A sum of squares for a multi-spin Ising model in a transverse field on an infinite decorated chain of three sites per cell

Each site has a spin ½ with Pauli matrices X, Y, Z, and a string is a product of these. H is the sum of h over all shifts of the site numbers by multiples of 3. Enclose the ground-state energy per cell, e₀, for
  (a) h = −Z₁Z₂Z₃Z₆ − Z₂Z₄Z₆ − 3X₁ − 3X₂ − 3X₃
  (b) h = 4Z₁Z₂Z₃Z₆ + 4Z₂Z₄Z₆ − X₁ − X₂ − X₃
  (c) h = −Z₁Z₂Z₃Z₆ − Z₂Z₄Z₆ − 2X₁ − 2X₂ − 2X₃

Bounds are rounded outwards (lower ones down, upper ones up). Unless stated otherwise, percentages come from the rounded numbers as printed.

(a) Giving each term its own lowest eigenvalue, e₀ ≥ −11. The aim is to write the energy as a constant plus squares A†A, whose means cannot be negative. H is unchanged by shifts. Average the ground state over them, and write ≃ between operators that then have equal means. In A†A, two strings with real coefficients leave a cross term only if they commute, and a relative factor i reverses that. Take
  A₁ = 6Z₁Z₂Z₃Z₆ − Z₂Z₄Z₆ − 6iY₁Z₂Z₃Z₆
    A₁†A₁ = 73 − 12Z₁Z₃Z₄ − 72X₁
  A₂ = 6 − Z₁Z₂Z₃Z₆ − Z₂Z₄Z₆ − 3X₂ − 3X₆
    A₂² = 56 − 12Z₁Z₂Z₃Z₆ − 12Z₂Z₄Z₆ − 36X₂ − 36X₆ + 2Z₁Z₃Z₄ + 18X₂X₆ ≃ 56 − 12Z₁Z₂Z₃Z₆ − 12Z₂Z₄Z₆ − 36X₂ − 36X₃ + 2Z₁Z₃Z₄ + 18X₂X₆
Let W = A₁†A₁ + 6A₂², and compare it with the energy term by term:
operator | coefficient in W | in 72h
Z₁Z₂Z₃Z₆ | 6·(−12) = −72 | −72
Z₂Z₄Z₆ | 6·(−12) = −72 | −72
X₁ | −72 | −216
X₂ | 6·(−36) = −216 | −216
X₃ | 6·(−36) = −216 | −216
Z₁Z₃Z₄ | −12 + 6·2 = 0 | 0
X₂X₆ | 6·18 = 108 | 0
1 | 73 + 6·56 = 409 | 0
So 72h ≃ W − 409 − 144X₁ − 108X₂X₆. As ⟨W⟩ ≥ 0 and no string's mean exceeds 1 in size, e₀ ≥ (−409 − 144 − 108)/72 = −661/72 ≥ −9.1806.

For an upper bound, take the state (unnormalized, with Z = 1 on ↑), repeated every three sites:
  7|↑↑↑⟩ + 6|↑↑↓⟩ + 6|↑↓↑⟩ + 7|↑↓↓⟩ + 6|↓↑↑⟩ + 7|↓↑↓⟩ + 7|↓↓↑⟩ + 6|↓↓↓⟩ on sites 2, 4 and 6, with ⟨X₂⟩ = ⟨X₄⟩ = ⟨X₆⟩ = 84/85, ⟨Z₂Z₆⟩ = ⟨Z₄Z₆⟩ = 0, ⟨Z₂Z₄Z₆⟩ = 13/85
A term's mean is the product of its parts' means in the blocks. This gives ⟨h⟩ = −13/85 − 3·(84/85) − 3·(84/85) − 3·(84/85) = −769/85 ≤ −9.0470.

Hence −9.1806 ≤ e₀ ≤ −9.0470, a gap of 1.5% of the trial energy's depth below the spectrum's mean (at 0). A ring of 12 sites gives −9.098 (uncertified). Of the unrounded lower bound's slack in that ring, in shares rounded to add up, the squares in turn hold 25%, 45%, and the leftover terms 30%.

(b) Term by term, e₀ ≥ −11. Average as before. Take
  A₁ = 1 + 4Z₁Z₂Z₃Z₆ + iZ₂Y₄Z₆ − iZ₁Z₂Z₃Y₆ + 4Z₁Z₃Z₄
    A₁†A₁ = 35 + 8Z₁Z₂Z₃Z₆ + 8Z₁Z₃Z₄ − 8X₆ + 32Z₂Z₄Z₆ + 8Z₁Z₂Z₃X₄Z₆ ≃ 35 + 8Z₁Z₂Z₃Z₆ + 8Z₁Z₃Z₄ − 8X₃ + 32Z₂Z₄Z₆ + 8Z₁Z₂Z₃X₄Z₆
  A₂ = 2Z₂Z₄Z₆ − X₂ + X₄ − iY₂Z₄Z₆ − iZ₂Y₄Z₆ + iZ₁Y₂Z₃Z₆ + 2Z₁Z₃Z₄
    A₂†A₂ = 13 − 4X₂ − 4X₄ + 10Z₁Z₂Z₃Z₆ − 2Z₁Z₃Z₄ − 4Z₁Z₂Z₃X₄Z₆ ≃ 13 − 4X₂ − 4X₁ + 10Z₁Z₂Z₃Z₆ − 2Z₁Z₃Z₄ − 4Z₁Z₂Z₃X₄Z₆
Let W = A₁†A₁ + 2A₂†A₂:
operator | in W | in 8h
Z₁Z₂Z₃Z₆ | 8 + 2·10 = 28 | 32
Z₂Z₄Z₆ | 32 | 32
X₁ | 2·(−4) = −8 | −8
X₂ | 2·(−4) = −8 | −8
X₃ | −8 | −8
Z₁Z₃Z₄ | 8 + 2·(−2) = 4 | 0
Z₁Z₂Z₃X₄Z₆ | 8 + 2·(−4) = 0 | 0
1 | 35 + 2·13 = 61 | 0
So 8h ≃ W − 61 + 4Z₁Z₂Z₃Z₆ − 4Z₁Z₃Z₄. Thus e₀ ≥ (−61 − 4 − 4)/8 = −69/8 = −8.625.

For an upper bound, take the state, repeated every three sites:
  |↑↓↑⟩ on sites 2, 4 and 6, with ⟨X₂⟩ = ⟨X₄⟩ = ⟨X₆⟩ = 0, ⟨Z₂Z₆⟩ = 1, ⟨Z₄Z₆⟩ = ⟨Z₂Z₄Z₆⟩ = −1
This gives ⟨h⟩ = 4·(−1) + 4·(−1) = −8.

Hence −8.625 ≤ e₀ ≤ −8, a gap of 7.8% of the trial energy's depth below the spectrum's mean (at 0). A ring of 12 sites gives −8.175. The squares hold 53%, 41%, and the leftover terms 6%.

(c) Term by term, e₀ ≥ −8. Average as before. Take
  A₁ = 10 − 3Z₁Z₂Z₃Z₆ − 5X₂ − 5X₆ − 2iZ₂Y₄Z₆
    A₁†A₁ = 163 − 60Z₁Z₂Z₃Z₆ − 100X₂ − 100X₆ + 50X₂X₆ + 20Y₂Y₄Z₆ + 20Z₂Y₄Y₆ ≃ 163 − 60Z₁Z₂Z₃Z₆ − 100X₂ − 100X₃ + 50X₂X₆ + 20Y₂Y₄Z₆ + 20Z₂Y₄Y₆
  A₂ = 5 − 3Z₂Z₄Z₆ − 5X₄ + iY₂Z₄Z₆ + iZ₂Z₄Y₆
    A₂†A₂ = 61 − 30Z₂Z₄Z₆ − 50X₄ − 6X₂ − 6X₆ − 10Y₂Y₄Z₆ − 10Z₂Y₄Y₆ + 2X₂X₆ ≃ 61 − 30Z₂Z₄Z₆ − 50X₁ − 6X₂ − 6X₃ − 10Y₂Y₄Z₆ − 10Z₂Y₄Y₆ + 2X₂X₆
Let W = A₁†A₁ + 2A₂†A₂:
operator | in W | in 60h
Z₁Z₂Z₃Z₆ | −60 | −60
Z₂Z₄Z₆ | 2·(−30) = −60 | −60
X₁ | 2·(−50) = −100 | −120
X₂ | −100 + 2·(−6) = −112 | −120
X₃ | −100 + 2·(−6) = −112 | −120
X₂X₆ | 50 + 2·2 = 54 | 0
Y₂Y₄Z₆ | 20 + 2·(−10) = 0 | 0
Z₂Y₄Y₆ | 20 + 2·(−10) = 0 | 0
1 | 163 + 2·61 = 285 | 0
So 60h ≃ W − 285 − 20X₁ − 8X₂ − 8X₃ − 54X₂X₆. Thus e₀ ≥ (−285 − 20 − 8 − 8 − 54)/60 = −25/4 = −6.25.

For an upper bound, take the state, repeated every three sites:
  6|↑↑↑⟩ + 5|↑↑↓⟩ + 5|↑↓↑⟩ + 6|↑↓↓⟩ + 5|↓↑↑⟩ + 6|↓↑↓⟩ + 6|↓↓↑⟩ + 5|↓↓↓⟩ on sites 2, 4 and 6, with ⟨X₂⟩ = ⟨X₄⟩ = ⟨X₆⟩ = 60/61, ⟨Z₂Z₆⟩ = ⟨Z₄Z₆⟩ = 0, ⟨Z₂Z₄Z₆⟩ = 11/61
This gives ⟨h⟩ = −11/61 − 2·(60/61) − 2·(60/61) − 2·(60/61) = −371/61 ≤ −6.0819.

Hence −6.25 ≤ e₀ ≤ −6.0819, a gap of 2.8% of the trial energy's depth below the spectrum's mean (at 0). A ring of 12 sites gives −6.147. The squares hold 58%, 20%, and the leftover terms 22%.